Bose–Hubbard model on the hyperkagome lattice at filling 1

Each site of the infinite hyperkagome lattice (corner-sharing triangles in three dimensions) holds any number of bosons, n = b†b. A site has 4 neighbours.
H = −Σ_⟨ij⟩ K_ij + Σ u_i, with K_ij = b_i†b_j + h.c. and u = 4n(n − 1).
Bound e, the lowest energy per site at mean density ⟨n⟩ = 1.

Bounds and percentage ranges are rounded outwards (lower ends down, upper ends up). Gaps and other percentages come from the printed numbers.

Anderson's bound writes H as a sum of overlapping cluster Hamiltonians h, each at least its lowest level. Single bonds need no chemical potential here. Each h conserves N = Σ n, so small N can be diagonalized (levels at or near the minimum are rounded down, to certified floors). For the tail of large N, h is bounded by a sum of one-site floors, since ±K_ij ≤ n_i + n_j.
A bond has h = −K₁₂ + ¼(u₁ + u₂). On |1, 1⟩, |2, 0⟩ (symmetrized) it is [0, −2; −2, 2]. For N = 0…2 the lowest levels are 0, −1, −1.2361. For whole n the floor is n² − 2n ≥ n − 2 on each end, so h ≥ N − 4, which is at least −1 from N = 3 on. So e ≥ 2 × (−1.2361) ≥ −2.473.

For the star of bonds around a site, let h be 0.6u − 1.01n at the centre, plus the mean of 0.4u + 0.11n − 2K over its 4 neighbours. For N = 0…9 the lowest levels are 0, −1.618, −2.209, −2.574, −2.7577, −2.7576, −2.548, −2.136, −1.532, −0.738. For whole n the floor is 2.4n² − 5.41n ≥ n − 4.01 on the centre and 0.4n² − 0.8725n ≥ n − 2.145 on each of 4 tips, so h ≥ N − 12.59, which is at least −2.59 from N = 10 on. The stars add up to H with u replaced by u − 0.9n, so e ≥ 0.9 − 2.7577 ≥ −1.858.

Trial states bound e from above. The best Gutzwiller product of one-site states that was found has probabilities P(0), P(1), … ≈ 0.197, 0.618, 0.174, 0.011, <0.001, … with |⟨b⟩| = 0.89. From its unrounded amplitudes, on-site energy 1.6731 and hopping −3.1847 give e ≤ −1.511. Products of clusters of 2 sites, holding 1/4 of the bonds, give −1.534. Those of 3 sites, holding 1/2 of the bonds, give −1.568.

In the table, a cluster's bonds first have equal weights within a class, each with its share of its ends. Then each u, n and bond gets its own weight. The chemical potential is optimized for every entry. Sectors up to the listed N are certified one by one, on symmetric states, which hold the lowest level by Perron–Frobenius. A double star is a bond and every bond that touches it. A star's rim is the bonds among its tips. 'With all neighbours' adds every adjacent site, and all bonds among them. Gaps from the reweighted bounds to −1.568 are relative to T = 3.19, the size of the hopping energy in the cluster product.
clusters | sites | N ≤ | states in the largest sector | e ≥ (equal) | e ≥ (reweighted) | gap | seconds
bonds | 2 | 24 | 13 | −2.473 | −2.473 | 28% | 0.06
triangles | 3 | 6 | 7 | −2.117 | −2.117 | 17% | 0.03
stars | 5 | 9 | 71 | −1.872 | −1.858 | 9.1% | 0.09
stars with their rims | 5 | 9 | 127 | −1.905 | −1.858 | 9.1% | 0.1
double stars | 7 | 15 | 9176 | −1.805 | −1.784 | 6.8% | 2
bonds with all neighbours | 7 | 15 | 9176 | −1.839 | −1.784 | 6.8% | 2
triangles with all neighbours | 9 | 19 | 74856 | −1.808 | −1.742 | 5.5% | 28

Once averaged over the lattice's symmetries, a state has the same ⟨n⟩, ⟨u⟩ and ⟨K⟩ throughout each class, and reweighting exploits that. The optimum of the equally weighted triangles with all neighbours has these uncertified averages:
part | averages | its best share of the class's u or K
α: 3 sites of degree 4 | ⟨n⟩ = 1.00, ⟨u⟩ = 1.51 | 0.79
β: 6 sites of degree 2 | ⟨n⟩ = 1.00, ⟨u⟩ = 1.39 | 0.21
3 bonds α–α | ⟨K⟩ = 1.54 | 0.48
6 bonds α–β | ⟨K⟩ = 1.63 | 0.52
3 bonds β–β | ⟨K⟩ = 1.71 | <0.01
After reweighting, ⟨u⟩ = 1.52 on sites and ⟨K⟩ = 1.63 to 1.65 on bonds. Leaving the weights of n, of u or of the bonds unoptimized gives −1.760, −1.797 or −1.805. With all weights free, also making equivalent sites agree on every P(n) up to n = 4 adds nothing visible. At the reweighted optimum (−1.742) the 9-site cluster has N = 9, and P(n) ≈ 0.181, 0.646, 0.165, 0.008, <0.001, … on a site of degree 4, against 0.192, 0.626, 0.172, 0.010, <0.001, … in the cluster product. Thus −1.742 ≤ e ≤ −1.568, and the Gutzwiller bound is too high by 1.7% to 7.3% of T.

With the hopping scaled by s, using reweighted stars with their rims:
s | e ≥ | Gutzwiller e ≤ | its largest |⟨b⟩|
1/4 | −0.085 | 0.000 | 0
1/2 | −0.438 | −0.165 | 0.67
3/4 | −1.073 | −0.759 | 0.83
5/4 | −2.714 | −2.337 | 0.92
3/2 | −3.609 | −3.205 | 0.94
2 | −5.462 | −5.014 | 0.96
As e is concave in s, the true hopping energy at s = 1 is at least (−5.462 + 1.568)/1 = −3.894 and at most (−1.568 + 0.438)/0.5 = −2.26.